When does the finite-range well 1/r + 1 first bind in four dimensions, ℓ = 0? Pointwise and averaged bounds

Take H = −∇² − g v(r) (ħ = 1, mass ½) in the continuum in four dimensions, with v(r) = 1/r + 1 for r < 1 and v = 0 beyond. Bound states with ℓ = 0 appear at g = g₁, g₂, …. Write the radial function at zero energy as f, and bound g₁ by iterating from f₀ = 1 − 2r/3. Compare the start 1 − r²/2, and the case of ℓ = 1.

Bounds are rounded outwards (lower ones down, upper ones up), and Temple's parameter ρ is rounded down. Errors and gaps come from the printed numbers.

Let h = Gf be the bounded solution of −h″ − 3h′/r = v f on r ≤ 1 with h′(1) = −2h(1), which joins on to the radial function 1/r² outside. G has a positive kernel and eigenvalues 1/gⱼ, so g₁ lies between the extremes of f/Gf for any positive f (Collatz–Wielandt). Put fₙ₊₁ = Gfₙ.

v f₀ = 1/r + 1/3 − 2r/3
f₁ = 17/36 − r/3 − r²/24 + 2r³/45
f₀/f₁ has its minimum 1/(17/36) = 36/17 ≈ 2.1176 at r = 0, and has its maximum (1/3)/(17/120) = 40/17 ≈ 2.3529 at r = 1. Indeed f₀ − (36/17)f₁ = r(20 + 45r − 48r²)/510 ≥ 0.
v f₁ = 17/(36r) + 5/36 − 3r/8 + r²/360 + 2r³/45
f₂ = 341/1600 − 17r/108 − 5r²/288 + r³/40 − r⁴/8640 − 2r⁵/1575
f₁/f₂ has its minimum (17/36)/(341/1600) = 6800/3069 ≈ 2.2157 at r = 0, and has its maximum (17/120)/(937/15120) = 2142/937 ≈ 2.2860 at r = 1. Indeed f₁ − (6800/3069)f₂ = r(358120 − 74235r − 254016r² + 5950r³ + 65280r⁴)/23201640 ≥ 0.
v f₂ = 341/(1600r) + 2407/43200 − 151r/864 + 11r²/1440 + 43r³/1728 − 419r⁴/302400 − 2r⁵/1575
f₃ = 160201/1693440 − 341r/4800 − 2407r²/345600 + 151r³/12960 − 11r⁴/34560 − 43r⁵/60480 + 419r⁶/14515200 + 2r⁷/99225
f₂/f₃ has its minimum (341/1600)/(160201/1693440) = 1804572/801005 ≈ 2.2529 at r = 0, and has its maximum (937/15120)/(79153/2903040) = 179904/79153 ≈ 2.2729 at r = 1. Then f₄ is found in the same way, but not written out.

G is symmetric, so aᵢ₊ⱼ = ∫₀¹ r³ v fᵢ fⱼ dr depends only on i + j, and each aₖ/aₖ₊₁ is a Rayleigh quotient above g₁.
a₀ = 1/3 − 1/12 − 8/45 + 2/27 = 79/540 ≈ 0.1462963
a₁ = 17/108 − 19/432 − 101/1080 + 91/2160 + 23/3780 − 1/270 = 487/7560 ≈ 0.06441799, a₀/a₁ = 1106/487 ≈ 2.271047
a₂ = 1324381/46656000 ≈ 0.02838608, a₁/a₂ = 21038400/9270667 ≈ 2.269351
a₃ ≈ 0.012510747, a₂/a₃ ≈ 2.268936
a₄ ≈ 0.0055141829, a₃/a₄ ≈ 2.268831

Temple's inequality needs a number ρ ≤ g₂. Here Tr G = ∫₀¹ r v dr/2 = 3/4 = 0.75, so g₁ ≤ a₁/a₂ ≤ 2.27 gives g₂ ≥ 1/(3/4 − 1/2.27) ≥ 3.23. With ρ = 3.23, g₁ ≥ (ρaₖ₊₁ − aₖ)/(ρaₖ₊₂ − aₖ₊₁) if the numerator is positive, and k = 0 gives about 0.0617738/0.0272691. The row for fₙ gives the extremes of fₙ₋₁/fₙ, and then Temple's lower and Rayleigh's upper bound from the unrounded moments up to a₂ₙ, each pair with its relative gap.

iterate | least ratio | greatest | gap/g₁ | Temple | Rayleigh | gap/g₁
f₁ | 2.11 | 2.353 | 11% | 2.2653 | 2.26936 | 0.18%
f₂ | 2.215 | 2.287 | 3.2% | 2.26858 | 2.268831 | 0.011%
f₃ | 2.252 | 2.2729 | 0.92% | 2.268780 | 2.2687970 | 0.00075%
f₄ | 2.2643 | 2.2699 | 0.25% | 2.26879362 | 2.26879472 | 0.000048%

A validated node count gives 2.268794554 < g₁ < 2.268794555, and g₂ ≈ 8.776. Measured from the middle of that interval, the last step divided the least ratio's error by 3.7 and Rayleigh's by 15. Knowing g₂ ≥ 8.77 would raise Temple's bound at f₂ to 2.26879408, and cut its error from 0.0095% to 0.000021%.

Starting instead from f₀ = 1 − r²/2:
v f₀ = 1/r + 1 − r/2 − r²/2
f₁ = 29/48 − r/3 − r²/8 + r³/30 + r⁴/48
f₀/f₁ has its minimum 1/(29/48) = 48/29 ≈ 1.6552 at r = 0, and has its maximum (1/2)/(1/5) = 5/2 = 2.5 at r = 1. Indeed f₀ − (48/29)f₁ = r(160 − 85r − 16r² − 10r³)/290 ≥ 0.
v f₁ = 29/(48r) + 13/48 − 11r/24 − 11r²/120 + 13r³/240 + r⁴/48
f₂ = 4163/14400 − 29r/144 − 13r²/384 + 11r³/360 + 11r⁴/2880 − 13r⁵/8400 − r⁶/2304
f₁/f₂ has its minimum (29/48)/(4163/14400) = 8700/4163 ≈ 2.0898 at r = 0, and has its maximum (1/5)/(1391/16128) = 16128/6955 ≈ 2.3189 at r = 1. Indeed f₁ − (8700/4163)f₂ = r(2448880 − 1517670r − 853888r² + 359520r³ + 90480r⁴ + 25375r⁵)/27975360 ≥ 0.
a₀ = 1/3 + 1/4 − 1/5 − 1/6 + 1/28 + 1/32 = 953/3360 ≈ 0.2836310
a₁ = 29/144 + 13/192 − 73/480 − 109/2880 + 17/420 + 1/120 − 13/4320 − 1/960 = 1499/12096 ≈ 0.1239253, a₀/a₁ = 17154/7495 ≈ 2.288726
a₂ = 6215717/114048000 ≈ 0.05450089, a₁/a₂ = 98934000/43510019 ≈ 2.273821
So a₁/a₂ gives g₁ ≤ 2.2739, an error of 0.23% instead of 0.025%, and f₁/f₂ lies between 2.08 and 2.319, a gap of 11% instead of 3.2%.

For ℓ = 1, the radial function is r f, −h″ − 5h′/r = v f with h′(1) = −4h(1), and aᵢ₊ⱼ = ∫₀¹ r⁵ v fᵢ fⱼ dr. From f₀ = 1 − 4r/5:
v f₀ = 1/r + 1/5 − 4r/5
f₁ = 5/24 − r/5 − r²/60 + 4r³/105
f₀/f₁ has its minimum 1/(5/24) = 24/5 = 4.8 at r = 0, and has its maximum (1/5)/(5/168) = 168/25 = 6.72 at r = 1. Indeed f₀ − (24/5)f₁ = 2r(14 + 7r − 16r²)/175 ≥ 0.
v f₁ = 5/(24r) + 1/120 − 13r/60 + 3r²/140 + 4r³/105
f₂ = 1931/50400 − r/24 − r²/1440 + 13r³/1260 − 3r⁴/4480 − 4r⁵/4725
f₁/f₂ has its minimum (5/24)/(1931/50400) = 10500/1931 ≈ 5.4376 at r = 0, and has its maximum (5/168)/(115/24192) = 144/23 ≈ 6.2609 at r = 1.
a₀ = 1/5 − 1/10 − 24/175 + 2/25 = 3/70 ≈ 0.04285714
a₁ = 1/24 − 19/720 − 67/2100 + 409/16800 + 11/4725 − 8/2625 = 5291/756000 ≈ 0.006998677, a₀/a₁ = 32400/5291 ≈ 6.123606
a₂ = 100319/87318000 ≈ 0.001148893, a₁/a₂ = 1222221/200638 ≈ 6.091673
a₃ ≈ 0.00018894653, a₂/a₃ ≈ 6.080517
a₄ ≈ 0.000031094735, a₃/a₄ ≈ 6.076480
Tr G² = 19/576 ≈ 0.032986 and g₁ ≤ a₁/a₂ ≤ 6.092 allow ρ = 12.8. Temple's quotient at f₂ is about 0.00126962/0.000209066, so the moments give 6.0728 ≤ g₁ ≤ 6.0765, while f₁/f₂ lies between 5.43 and 6.27. These gaps are 0.061% and 14% of the node count's g₁ ≈ 6.074.